Local energies for the four-state quantum Potts model on an open chain of four sites

The bonds ⟨ij⟩ are 1–2, 2–3, 3–4. Each site has one of four colours. A bond with equal colours has energy J, and each change of one site's colour has amplitude −h. Enclose the lowest eigenvalue E₀ for
  J = 2; h = 1

Bounds are rounded outwards (lower ones down, upper ones up). Percentages come from the rounded numbers as printed.

No off-diagonal element is positive, so by Perron–Frobenius some ground state is nonnegative and has every symmetry. Up to the site permutation (1 4)(2 3), and renaming the colours, the amplitudes (with their weights) are ψ₁ on AAAA (4), ψ₂ on AAAB (24), ψ₃ on AABA (24), ψ₄ on AABB (12), ψ₅ on AABC (48), ψ₆ on ABAB (12), ψ₇ on ABAC (48), ψ₈ on ABBA (12), ψ₉ on ABBC (24), ψ₁₀ on ABCA (24), ψ₁₁ on ABCD (24). The weight w counts the configurations that share an amplitude. H is symmetric for the squared norm Σ wψ², and ⟨H⟩ = Σ wψ(Hψ)/Σ wψ². On the amplitudes, H acts as
  (Hψ)₁ = 6ψ₁ − 6ψ₂ − 6ψ₃
  (Hψ)₂ = −ψ₁ + 2ψ₂ − ψ₄ − 2ψ₅ − ψ₆ − 2ψ₇ − ψ₈ − 2ψ₉
  (Hψ)₃ = −ψ₁ − ψ₄ − 2ψ₅ − ψ₆ − 2ψ₇ − ψ₈ − 2ψ₁₀
  (Hψ)₄ = −2ψ₂ − 2ψ₃ + 4ψ₄ − 8ψ₅
  (Hψ)₅ = −ψ₂ − ψ₃ − 2ψ₄ − 2ψ₇ − ψ₉ − ψ₁₀ − 2ψ₁₁
  (Hψ)₆ = −2ψ₂ − 2ψ₃ − 8ψ₇
  (Hψ)₇ = −ψ₂ − ψ₃ − 2ψ₅ − 2ψ₆ − 2ψ₇ − ψ₉ − ψ₁₀ − 2ψ₁₁
  (Hψ)₈ = −2ψ₂ − 2ψ₃ + 2ψ₈ − 4ψ₉ − 4ψ₁₀
  (Hψ)₉ = −2ψ₂ − 2ψ₅ − 2ψ₇ − 2ψ₈ − 2ψ₁₁
  (Hψ)₁₀ = −2ψ₃ − 2ψ₅ − 2ψ₇ − 2ψ₈ − 2ψ₁₀ − 2ψ₁₁
  (Hψ)₁₁ = −4ψ₅ − 4ψ₇ − 2ψ₉ − 2ψ₁₀
The row sums are −6, −8, −10, −8, −10, −12, −12, −10, −10, −12, −12, so E₀ ≥ −12 (Gershgorin).

For any positive ψ, the lowest level is a weighted average of the entry-by-entry ratios Hψ/ψ, as the overlap of ψ with that nonnegative ground state shows. So the least ratio is a lower bound (Barta), while ⟨H⟩ is an upper bound. ψ = (4, 4, 5, 4, 5, 6, 6, 5, 5, 6, 6) gives Hψ = (−30, −43, −53, −42, −52, −66, −66, −52, −52, −66, −66), with ratios −7.5, −10.75, −10.6, −10.5, −10.4, −11, −11, −10.4, −10.4, −11, −11. The least gives E₀ ≥ −11, and ⟨H⟩ = (−480 − 4128 − 6360 − 2016 − 12480 − 4752 − 19008 − 3120 − 6240 − 9504 − 9504)/(64 + 384 + 600 + 192 + 1200 + 432 + 1728 + 300 + 600 + 864 + 864) ≤ −10.7349.

ψ = (10, 12, 15, 12, 15, 19, 19, 15, 15, 19, 19) gives Hψ = (−102, −130, −162, −126, −161, −206, −205, −160, −160, −204, −204), with ratios of about −10.2, −10.83, −10.8, −10.5, −10.73, −10.84, −10.79, −10.67, −10.67, −10.74, −10.74. The least gives E₀ ≥ −206/19 ≥ −10.8422, and ⟨H⟩ = (−4080 − 37440 − 58320 − 18144 − 115920 − 46968 − 186960 − 28800 − 57600 − 93024 − 93024)/(400 + 3456 + 5400 + 1728 + 10800 + 4332 + 17328 + 2700 + 5400 + 8664 + 8664) ≤ −10.7486.

Hence −10.8422 ≤ E₀ ≤ −10.7486, a gap of 0.87% of the trial energy's depth below the best unsymmetrized configuration (at 0). Numerically (uncertified) E₀ ≈ −10.7491, so the lower bound has over 99% of the slack.